Exactly solvable pieces for the SU(3) Heisenberg model on the anisotropic kagome lattice, J = (1, 1/2)

SU(3) spins, each with three colours, sit on the infinite anisotropic kagome lattice. Its 2D cell has three sites (A, B1, B2), and B1(0,1) is B1 shifted by (0,1) cells. Each cell's six bonds form two symmetry classes:
class 1, J₁ = 1: A–B1, A–B1(0,1), A–B2, A–B2(−1,1) (making a connected net)
class 2, J₂ = 1/2: B1–B2, B1–B2(−1,0) (making chains)
H = Σ J Pᵢⱼ counts each bond once, and Pᵢⱼ swaps two sites' colours. Bound the ground-state energy per site, e.

Decimal bounds are rounded outwards (lower ones down, upper ones up). Gaps and percentages come from the printed numbers.

Let pₖ be the mean of ⟨P⟩ over class k. The classes have 4/3 and 2/3 bonds per site, so e = (4/3)p₁ + (1/3)p₂. An operator inequality on a small piece, averaged over its symmetry copies, constrains p₁ and p₂ in any state. Minimizing e under such constraints gives a lower bound. A piece's sites are numbered as listed. The sum C of all swaps within a set equals Σ (column − row) over the boxes of its Young diagram, which has at most three rows, and subsets' diagrams combine by the Littlewood–Richardson rule. Diagrams are given by row lengths, in the order of the C terms.

Single bonds allow −1 ≤ p₁, p₂ ≤ 1, so e ≥ −5/3, with the optimum p = (−1, −1).

Stars.
(a) On the four-arm star {A, B1, B2, B1(0,1), B2(−1,1)}, P₁₂+P₁₃+P₁₄+P₁₅ = C(1…5) − C(2…5) has minimum −2, at [2,2,1] [2,2] (C = −2, 0) and [3,1,1] [3,1] (C = 0, 2), and next −1, at [4,1] [4] (C = 5, 6). Its four bonds of class 1 give 4p₁ ≥ −2, which the last optimum's −4 violates.
(b) The four-arm star {B1, A, B2, A(0,−1), B2(−1,0)} has the levels of (a). Its bonds 1–2, 1–4 (class 1) and 1–3, 1–5 (class 2) give 2p₁ + 2p₂ ≥ −2, which the last optimum's −4 violates.
By (a) and (b), e = (1/4)(4p₁) + (1/6)(2p₁ + 2p₂) ≥ −1/2 − 1/3 = −5/6, now at p = (−1/2, −1/2).

Simplices gain nothing, as p = (−1/2, −1/2) still satisfies the one inequality kept for these pieces: 2p₁ + p₂ ≥ −3, from equal weights on the triangle {A, B1, B2}.

Pieces with weighted inner bonds gain nothing, as p = (−1/2, −1/2) still satisfies all 7 inequalities kept for these pieces, which aren't listed here.

Trial states give upper bounds.
A group of n sites, antisymmetrized in n colours, has P = −1 inside. Between groups of n and m sites with s colours in common, ⟨P⟩ = s/(nm).
Colour {A, B2} with 1,2 and {B1} with 3, and repeat in every cell. Then p₁ = (−1 + 2 × 0 + 1/2)/4 = −1/8 and p₂ = 0, so e ≤ −1/6 < −0.1666.
Colour {A, B1, B2} with 1,2,3, and repeat in every cell. Then p₁ = (2 × (−1) + 2 × 1/3)/4 = −1/3 and p₂ = (−1 + 1/3)/2 = −1/3, so e ≤ −5/9 < −0.5555.
Random colours have e = 5/9, and the second state gains 10/9 on that.

Each row keeps the pieces above it, except in the last column. Gaps run from the exact fractions above to the −5/9 of the second state, relative to that gain.
pieces added | inequalities kept for these pieces (the strongest for each left side) | e ≥ | gap | e ≥ from these and single bonds
single bonds | 4 | −1.6667 | 100% | −1.6667
stars | 5 | −0.8334 | 25% | −0.8334
simplices | 1 | −0.8334 | 25% | −1.6667
pieces with weighted inner bonds | 7 | −0.8334 | 25% | −1.6667
Of the inequalities kept in all rows together, ten aren't printed above, as no bound in the table needs them.

So −0.8334 ≤ e ≤ −0.5555. The second state leaves slack 2/3 in (a) and 2/3 in (b). Multiplied by 1/4 and 1/6, that is 60% and 40% of the gap of 5/18. With e ≤ −5/9, single bonds and the lettered inequalities force −0.500 ≤ p₁ ≤ −0.222; −0.778 ≤ p₂ ≤ 0.334. Separable pairs have p₁ ≥ 0, so there are entangled bonds in class 1.

With unweighted pieces alone, the bound depends on the number of colours as follows:
colours | inequalities that decide | e ≥
2 | 4p₁ ≥ −1 (four-arm star); 2p₁ + p₂ ≥ 0 (triangle) | −1/6
3 | 4p₁ ≥ −2 (four-arm star); 2p₁ + 2p₂ ≥ −2 (four-arm star) | −5/6
4 | 4p₁ ≥ −3 (four-arm star); 2p₁ + 2p₂ ≥ −3 (four-arm star) | −5/4
5, 6 or 8 | p₁ ≥ −1 (bond); p₂ ≥ −1 (bond) | −5/3